Using the spin of an open shell in a 2-RDM bound: 9 electrons in 6 orbitals of the radical [O]SO with its O1–S bond stretched to 1.95 Å

The radical HO₂S (SMILES [O]SO, with its heavy atoms numbered from the left), with its O1–S bond stretched from 1.46 to 1.95 Å. It lies in the xy plane. We keep 9 electrons in 6 delocalized ROHF/cc-pVDZ orbitals of the doublet, named by their main parts, and freeze the other 24. Filled in the mean field: 1 = σ(O1–S) + s(S), 2 = σ(O1–S) − s(S), 3 = p(O1), 4 = pz(S). Half filled: 5 = pz(O1). Empty: 6 = σ*(O1–S).

H = Σ h_pq E_pq + ½ Σ (pq|rs)(E_pq E_rs − δ_qr E_ps), where E_pq = a_p†a_q + b_p†b_q, and a and b annihilate up and down electrons. Our bounds are for this finite model, defined by these rounded integrals, with h_pq = h_qp, (pq|rs) = (qp|rs) = (rs|pq) and all others zero. Repulsion integrals under 8 were replaced by their mean field. All energies are in millihartree.
h11 = −4041, h22 = −3917, h33 = −4090, h44 = −3242, h55 = −4113, h66 = −3579, h12 = −410, h13 = −102, h16 = 10, h23 = 44, h26 = −451, h36 = −92, h45 = −199
(11|11) = 511, (11|22) = 441, (11|33) = 359, (11|44) = 449, (11|55) = 357, (11|66) = 448, (22|22) = 483, (22|33) = 468, (22|44) = 371, (22|55) = 475, (22|66) = 458, (33|33) = 743, (33|44) = 268, (33|55) = 688, (33|66) = 456, (44|44) = 474, (44|55) = 272, (44|66) = 380, (55|55) = 785, (55|66) = 463, (66|66) = 472
(12|12) = 122, (13|13) = 18, (14|14) = 84, (15|15) = 10, (16|16) = 79, (23|23) = 36, (24|24) = 27, (25|25) = 26, (26|26) = 134, (35|35) = 38, (36|36) = 23, (45|45) = 23, (46|46) = 21, (56|56) = 20
(11|16) = −54, (11|23) = 22, (11|26) = −17, (11|45) = −16, (22|12) = 48, (22|16) = 26, (22|23) = −8, (22|26) = 60, (22|45) = 16, (33|12) = 142, (33|13) = 50, (33|16) = 64, (33|23) = −52, (33|26) = 181, (33|36) = 41, (33|45) = 71, (44|12) = −49, (44|13) = −17, (44|16) = −52, (44|23) = 25, (44|26) = −54, (44|36) = −9, (44|45) = −38, (55|12) = 148, (55|13) = 44, (55|16) = 67, (55|23) = −49, (55|26) = 191, (55|36) = 36, (55|45) = 85, (66|12) = 57, (66|13) = 12, (66|26) = 50, (66|36) = 11, (66|45) = 13
(12|13) = 28, (12|23) = −31, (12|26) = 100, (12|36) = 21, (12|45) = 40, (13|26) = 28, (13|36) = 17, (13|45) = 12, (14|15) = −9, (14|24) = −32, (14|25) = 18, (14|34) = −11, (14|46) = −22, (15|24) = 10, (15|25) = 11, (15|56) = 11, (16|26) = 43, (16|45) = 16, (23|26) = −33, (23|36) = 11, (23|45) = −13, (25|56) = 20, (26|36) = 22, (26|45) = 44, (36|45) = 8

How cheaply can we narrow the window on the energy E of the lowest doublet, and how much comes from its spin alone? The variational 2-RDM (two-electron reduced density matrix) lower bound, or bootstrap, is a semidefinite program. Its unknowns are the one- and two-body moments (expectation values), and it minimizes ⟨H⟩ under conditions that the true state meets. The moments that it finds, the minimizer, need not be those of any state. They can be taken real, and averaged over spin rotations and the changes of orbitals' signs that leave H unchanged. For an open shell, averaging over rotations makes the program smaller but the bound weaker. We start with the sum rules ⟨N⟩ = 9, ⟨E_pq N⟩ = 9⟨E_pq⟩ and ⟨S²⟩ = ¾, and with ⟨O†O⟩ ≥ 0 for every O that removes two electrons (the P condition), adds two (Q) or moves one (G). Our plan from the start is to take the state with Sz = S in place of the average over rotations. In the first step we compare that with some cheap conditions, and then we set a target for the gap. At each later step we try further conditions, going on to larger ones, up to a limit, if none gains much. We shortlist them by their results, and from that list keep the cheapest that meets the target, or else the cheapest that gains at least half as much as the best.

For orbital 1, say, α1 = a1†a1, β1 = b1†b1, α1′ = 1 − α1, n1 = E11, m1 = 2 − n1, q1 = n1 − 1, S1 is its spin, and z1, s1 and d1 project on zero, single and double occupation. A configuration lists the number of electrons in each orbital. The upper bound comes from a trial state, here the lowest doublet eigenvector, at −20186.615. Its main configurations, with their weights rounded down, are 222210 92.6%, 202212 2.1%, 222120 1.5%, 212121 1.3%, 212211 0.90%, 112212 0.35%. Numbers are computed in floating point unless they are called proved. Proved bounds are rounded outwards. Unproved energies and gains can be off by 1 in their last digit, as we round them so that they add up. Working uses the printed numbers, an expectation value given without working uses the unrounded moments, and a 0 may be a small number rounded.

Step 1. P, Q and G give −20191.793, which leaves a gap of 5.178. We show a few of the moments, rounded, in units of 10⁻⁴. We mostly pick ones that differ a lot from the trial state's, or that a test below depends on.
moment | meaning | trial state | minimizer
m4 | holes in pz(S) | 338 | 485
n6 | electrons in σ*(O1–S) | 880 | 1128
m1n6 | holes in orbital 1 times electrons in σ*(O1–S) | 169 | 210
m2n6 | holes in orbital 2 times electrons in σ*(O1–S) | 1206 | 1415
m3q5 | holes in p(O1) times excess electrons in pz(O1) | 15 | 63
m4q5 | holes in pz(S) times excess electrons in pz(O1) | 323 | 423
E62 | an electron from orbital 2 to σ*(O1–S) | −558 | −579
Against the trial state, the minimizer changes the terms of H that move no electrons by +10.10. Among the others, it saves most on moving an electron from orbital 2 to σ*(O1–S) (−6.33), then two electrons from orbital 2 and pz(S) to pz(O1) and σ*(O1–S) (−2.71), then an electron from orbital 1 to σ*(O1–S) (−1.94).

To find the numbered tests, we scan thousands of simple inequalities and equations at the minimizer, and pick a few that it breaks, favouring short ones with a large estimated gain.

(1) X = α5 + β5 − β3′ − α4′ − β4′ takes integer values, so X(X − 1) ≥ 0.
⟨½X(X − 1)⟩ = ⟨β3′ + α4′ + β4′ + β3′α4′ + β3′β4′ − β3′α5 − β3′β5 + α4′β4′ − α4′α5 − β4′α5 − α4′β5 − β4′β5 + α5β5⟩ = 50 + 243 + 243 + 11 + 11 − 43 − 38 + 15 − 239 − 215 − 215 − 239 + 370 = −46, which is impossible. The trial state gives 7.3.

(2) X = n6 − m1 − m2, the electrons in orbitals 1, 2 and 6 less 4, takes integer values, so X² ≥ X.
⟨X⟩ = ⟨n6 − m1 − m2⟩ = 1128 − 119 − 792 = 217
⟨X²⟩ = ⟨m1 + m2 + n6 + 2 z1 + 2 z2 + 2 d6 + 2 m1m2 − 2 m1n6 − 2 m2n6⟩ = 119 + 792 + 1128 + 2(19) + 2(229) + 2(390) + 2(44) − 2(210) − 2(1415) = 153
⟨½X(X − 1)⟩ = ½(153) − ½(217) = −32, which is impossible. The trial state gives 18.1.

Erdahl's T1 condition is ⟨O†O + OO†⟩ ≥ 0 for any sum O of products of three annihilators. The three-body terms cancel. T2 is like T1, but for products of a creator followed by two annihilators. T2′ extends T2 by letting each of its two squares add its own single annihilators, on any of the same orbitals, to O. Braces limit O to some orbitals. Three sets in braces give the orbitals for each of O's three factors. Doublet or quartet limits O to that spin. We can ask that a few orbitals have a positive reduced density matrix, with only the electron numbers and spins that the other orbitals can complete. Its higher moments are new unknowns, shared with any other condition on those orbitals.
A condition's cost is its number of Lagrange multipliers: one for an equation or inequality, and r(r + 1)/2 for each spin block with r rows, which makes 2034 for P, Q and G. Its least eigenvalue is that of its matrix at the current minimizer, in the moments' units, with a row for each distinct product of operators. Its gain is the rise in the bound when we add it and solve again. A density matrix has a row for each allowed state. Higher moments are chosen to make the least eigenvalue as large as possible, even where kept conditions share them.
Instead of averaging over rotations, we can take the member |ψ⟩ of the multiplet with Sz = S. Its up and down moments are then separate unknowns, the sum rules say that N↑ − 5, N↓ − 4 and S₊ = Σ a_p†b_p annihilate it, and each block has one change in Sz instead of one spin.
To search for good orbitals for a type of condition, we estimate the gains of many choices, solve with up to three of the most promising, and list the best. Other candidates may just take the orbitals of a numbered test. In all we solve with 14 conditions, and list 7.
condition | cost | least eigenvalue | gain
T2 on {1,2} | 39 | 2.0 | 0.000
density matrix of {3,4,5} | 70 | −5.4 | 0.151
density matrix of {1,2,6} | 70 | −4.2 | 0.064
doublet T1 on {5,6}{2,5,6}{1,2,3,5} | 300 | −54 | 0.294
T2′ on {2,5,6} | 606 | −141 | 0.898
T1 on {1,2,3,5,6} | 875 | −69 | 0.407
P, Q and G for Sz = S | 5772 | – | 3.572
Taking Sz = S gains most in this table, but we put a low cap on the others' cost. Adding all of T1 instead would gain 0.639 at a cost of 2695. As planned, we take Sz = S from now on, and the gap falls to 1.606. We set a target of 0.3.

Step 2. The unit is now 10⁻⁵.
moment | meaning | trial state | minimizer
m4 | holes in pz(S) | 3378 | 4533
q5n6 | excess electrons in pz(O1) times electrons in σ*(O1–S) | 1677 | 2793
α4 − β4 | spin density of pz(S) | 3248 | 4330
α5 − β5 | spin density of pz(O1) | 95560 | 94340
E62 | an electron from orbital 2 to σ*(O1–S) | −5582 | −5631

The negative eigenvalues of the whole T2 matrix, over spin orbitals, add up to −13060 in those units, with most weight on products of the orbitals 2†46 (8%), 6†25 (7%), 6†26 (5%) and 5†26 (4%).

(3) X = β1′ + β2′ + α5 − β6 takes integer values, so X(X − 1) ≥ 0.
⟨½X(X − 1)⟩ = ⟨β6 + β1′β2′ + β1′α5 − β1′β6 + β2′α5 − β2′β6 − α5β6⟩ = 4738 + 8 + 610 − 632 + 3648 − 3775 − 4704 = −107, which is impossible. The trial state gives 14.9.

(4) In a doublet, the spins of orbital 2 and σ*(O1–S) are correlated equally along every axis, since 3 S2z S6z − S2·S6 has spin 2, which can't couple ½ to ½.
⟨3 S2z S6z − S2·S6⟩ = ⟨−½ α2′α6 + ½ β2′α6 + ½ α2′β6 + a2†b6†b2a6 − ½ β2′β6⟩ = −½(3310) + ½(2899) + ½(2431) + 815 − ½(3775) = −62.5, which is impossible.

(5) This tests the amplitude for moving two electrons from pz(S) and pz(O1) to orbital 2 and σ*(O1–S) with the T2 operators u = a5†b2b6, v = a5†b1b6 and w = a5†b4b5, writing (u,v) for ⟨u†v + vu†⟩.
(u,u) = ⟨β2α5′β6 + β2′α5β6′⟩ = ⟨β6 + β2′α5 − β2′β6 − α5β6⟩ = 4738 + 3648 − 3775 − 4704 = −93, which is already impossible
(v,v) = ⟨β1α5′β6 + β1′α5β6′⟩ = ⟨β6 + β1′α5 − β1′β6 − α5β6⟩ = 4738 + 610 − 632 − 4704 = 12
(w,w) = ⟨β4α5′β5 + β4′α5β5′⟩ = ⟨β5 + β4′α5 − β4′β5 − α5β5⟩ = 4986 + 4332 − 4369 − 4336 = 613
(u,v) = ⟨−b2†b1α5 + b2†b1β6⟩ = −(−1349) + (−1399) = −50
(u,w) = ⟨b2†b6†b5b4⟩ = −150
(v,w) = ⟨b1†b6†b5b4⟩ = −43
For O = 4u + 2v + w, (O,O) = 16(−93) + 4(12) + 613 + 16(−50) + 8(−150) + 4(−43) = −2999, which is impossible. The trial state gives 152.

Spin-resolved P, Q and G count only the part of O|ψ⟩ whose spin equals its Sz = M ≥ 0. With O′ = [S₊, O] and O″ = [S₊, O′], its squared norm is ⟨O†O⟩ − ⟨O′†O′⟩/(2M + 2) + ⟨O″†O″⟩/(2(2M + 2)(2M + 3)). The quadrupole sum rules say that all two-body operators of spin 2 have zero expectation in a doublet.
We solve with 14 conditions, and list 11.
condition | cost | least eigenvalue | gain
(3) alone | 1 | – | 0.042
(5) with any coefficients | 6 | −144 | 0.073
density matrix of {2,4,6} | 100 | – | 0.204
T2 on {1,2} | 116 | 17 | 0.000
quadrupole sum rules | 120 | – | 0.175
T2 on {2,6}†{4}{2,6} | 176 | −277 | 0.116
T2′ on {5}†{6}{1,2,6} | 246 | −112 | 0.055
density matrices of {1,2,5}, {2,4,5}, {2,4,6} and {2,5,6} | 400 | – | 0.297
spin-resolved P | 786 | 149 | 0.000
spin-resolved Q | 786 | 0 | 0.000
spin-resolved G | 3294 | −141 | 0.125
We keep the density matrix of {2,4,6}, and the gap falls to 1.402.

Step 3. The unit is now 10⁻⁴.
moment | meaning | trial state | minimizer
m4 | holes in pz(S) | 338 | 442
q5n6 | excess electrons in pz(O1) times electrons in σ*(O1–S) | 168 | 269
α4 − β4 | spin density of pz(S) | 325 | 421
α5 − β5 | spin density of pz(O1) | 9556 | 9438
E62 | an electron from orbital 2 to σ*(O1–S) | −558 | −579

The negative eigenvalues of T1 add up to −98, led by 466 (32%), 256 (14%), 266 (12%) and 246 (12%). Those of T2 add up to −1247, led by 5†26 (4%), 2†46 (4%), 6†25 (4%) and 6†26 (4%).

(6) This tests a diagonal element of T2 on orbital 2, pz(O1) and σ*(O1–S), with u = a5†b2b6.
(u,u) = ⟨β2α5′β6 + β2′α5β6′⟩ = ⟨β6 + β2′α5 − β2′β6 − α5β6⟩ = 466 + 357 − 371 − 462 = −10, which is impossible. The trial state gives 1.4.

We solve with 23 conditions, and list 12. From a long list like this one we also drop some at random, but never the best of all.
condition | cost | least eigenvalue | gain
T2 on {5}†{2}{6} | 14 | −10 | 0.045
(6) for every choice of orbitals | 60 | – | 0.045
T2 on {1,2} | 116 | 1.9 | 0.000
quadrupole sum rules | 120 | – | 0.215
T1 on {1,2,4,6} | 620 | −14 | 0.050
T2 on {5,6}†{1,2}{4,6} | 672 | −14 | 0.076
T2′ on {5,6}†{6}{1,2,5} | 744 | −14 | 0.076
spin-resolved Q | 786 | 0 | 0.000
spin-resolved P | 786 | 11 | 0.000
T1 on {4,5}{1,3,6}{1,2,3,6} | 1962 | −30 | 0.379
T2′ on {1,2,3,6}†{4}{1,2,6} | 2318 | −25 | 0.249
spin-resolved G | 3294 | −16 | 0.168
The last addition has raised the gain of spin-resolved G from 0.125 to 0.168. We keep the quadrupole sum rules, and the gap falls to 1.187.

Step 4.
moment | meaning | trial state | minimizer
s5 | pz(O1) singly occupied | 9674 | 9583
q5n6 | excess electrons in pz(O1) times electrons in σ*(O1–S) | 168 | 241
α4 − β4 | spin density of pz(S) | 325 | 412
α5 − β5 | spin density of pz(O1) | 9556 | 9462
E62 | an electron from orbital 2 to σ*(O1–S) | −558 | −583
Against the trial state, the minimizer changes the terms of H that move no electrons by +5.27. Among the others, it saves most on moving an electron from orbital 2 to σ*(O1–S) (−1.82), then two electrons from orbital 2 and pz(S) to pz(O1) and σ*(O1–S) (−1.57), then an electron from orbital 1 to σ*(O1–S) (−0.83).

The negative eigenvalues of T1 add up to −64, led by 466 (35%), 256 (17%), 246 (15%) and 225 (8%). Those of T2 add up to −682, led by 6†25 (6%), 2†46 (6%), 3†46 (4%) and 6†26 (4%).

(7) This tests the amplitude for moving an electron from orbital 2 to σ*(O1–S) with the T2 operators u = a5†b2b6, v = a6†b4b6, w = a2†b4b6 and x = a1†b4b6.
(u,u) = ⟨β2α5′β6 + β2′α5β6′⟩ = ⟨β6 + β2′α5 − β2′β6 − α5β6⟩ = 3
(v,v) = ⟨β4α6′β6 + β4′α6β6′⟩ = ⟨β6 + β4′α6 − β4′β6 − α6β6⟩ = 145
(w,w) = ⟨α2′β4β6 + α2β4′β6′⟩ = ⟨β4′ − α2′β4′ + α2′β6 − β4′β6⟩ = 449
(x,x) = ⟨α1′β4β6 + α1β4′β6′⟩ = ⟨β4′ − α1′β4′ + α1′β6 − β4′β6⟩ = 310
(u,v) = ⟨−a6†b2†b4a5⟩ = 2
(u,w) = ⟨−a5†b4†b2a2⟩ = −20
(u,x) = ⟨−a5†b4†b2a1⟩ = −5
(v,w) = ⟨a6†a2β4′ − a6†a2β6⟩ = −236
(v,x) = ⟨a6†a1β4′ − a6†a1β6⟩ = −94
(w,x) = ⟨a2†a1β4′ − a2†a1β6⟩ = 44
For O = 5u + 4v + 2w + x, (O,O) = 25(3) + 16(145) + 4(449) + 310 + 40(2) + 20(−20) + 10(−5) + 16(−236) + 8(−94) + 4(44) = −221, which is impossible. The trial state gives 184.

We solve with 17 conditions, and list 11.
condition | cost | least eigenvalue | gain
(7) with any coefficients | 10 | −5.7 | 0.016
density matrix of {2,5,6} | 100 | – | 0.006
T1 on {1,2,4,6} | 620 | −8.1 | 0.020
T2 on {1,2,3,6}†{6}{4,5} | 672 | −17 | 0.184
T2 on {1,2,5,6}†{6}{2,4} | 672 | −5.7 | 0.016
spin-resolved Q | 786 | 0 | 0.000
spin-resolved P | 786 | 9.7 | 0.000
T2 on {1,2,6}†{4}{1,2,3,6} | 1488 | −24 | 0.461
T2′ on {2,5,6} | 1896 | −0.09 | 0.000
T1 on {1,2,3,4,6} | 2660 | −27 | 0.267
spin-resolved G | 3294 | −4.9 | 0.072
We keep T2 on {1,2,6}†{4}{1,2,3,6}, and the gap falls to 0.726.

Step 5.
moment | meaning | trial state | minimizer
m4 | holes in pz(S) | 338 | 397
s5 | pz(O1) singly occupied | 9674 | 9614
α4 − β4 | spin density of pz(S) | 325 | 376
α5 − β5 | spin density of pz(O1) | 9556 | 9491
E62E54 | electrons from orbital 2 to σ*(O1–S) and from pz(S) to pz(O1) | −1574 | −1664

The negative eigenvalues of T1 add up to −29, led by 246 (31%), 466 (27%), 256 (16%) and 146 (4%). Those of T2 add up to −452, led by 2†26 (4%), 3†46 (4%), 6†26 (4%) and 5†26 (4%).

We solve with 13 conditions, and list 10.
condition | cost | least eigenvalue | gain
density matrix of {2,5,6} | 100 | – | 0.001
spin-resolved P | 786 | 11 | 0.000
spin-resolved Q | 786 | 0 | 0.000
T2 on {2,5,6} | 1422 | −0.12 | 0.000
T2 on {2,3,6}†{3,6}{4,5} | 1488 | −10 | 0.073
T1 on {1,2,3,4,6} | 2660 | −6.8 | 0.028
spin-resolved G | 3294 | −2.5 | 0.088
all of T1 | 8610 | −16 | 0.289
T2′ on {2,4,5,6} | 9912 | −6.1 | 0.041
T2′ on {1,2,3,6}†{4,5}{1,2,3,6} | 12828 | −20 | 0.637
The last addition has cut the gain of T1 on {1,2,3,4,6} from 0.267 to 0.028. We keep T2′ on {1,2,3,6}†{4,5}{1,2,3,6}, and the gap falls to 0.089.

That meets the target. All three spin-resolved conditions and the quadrupole sum rules, in place of our additions, would leave 1.373. Leaving out each addition in turn would lose 0.000, 0.107, 0.000 and 0.637. So T2 on {1,2,6}†{4}{1,2,3,6}, the costliest that the target can spare, could now be dropped, which would save 1488 and leave a gap of 0.089. For comparison, P, Q and G for Sz = S would leave 0.821 with all of T1 at a cost of 8610, or 0.000 with all of T2′ at a cost of 109632.

For the conditions that we kept, the Lagrange multipliers write H as a constant plus terms with nonnegative expectation values (a sum-of-squares certificate, too long to print). Rounding them and the trial state, checking in exact arithmetic and rounding the result outwards proves −20186.705 ≤ E ≤ −20186.614.
Evaluating the certificate in the trial state shows where the remaining gap is, rounded so as to add up: 0.008 in Q, 0.074 in G and 0.007 in T2′ on {1,2,3,6}†{4,5}{1,2,3,6}. The other conditions have under 0.001 each.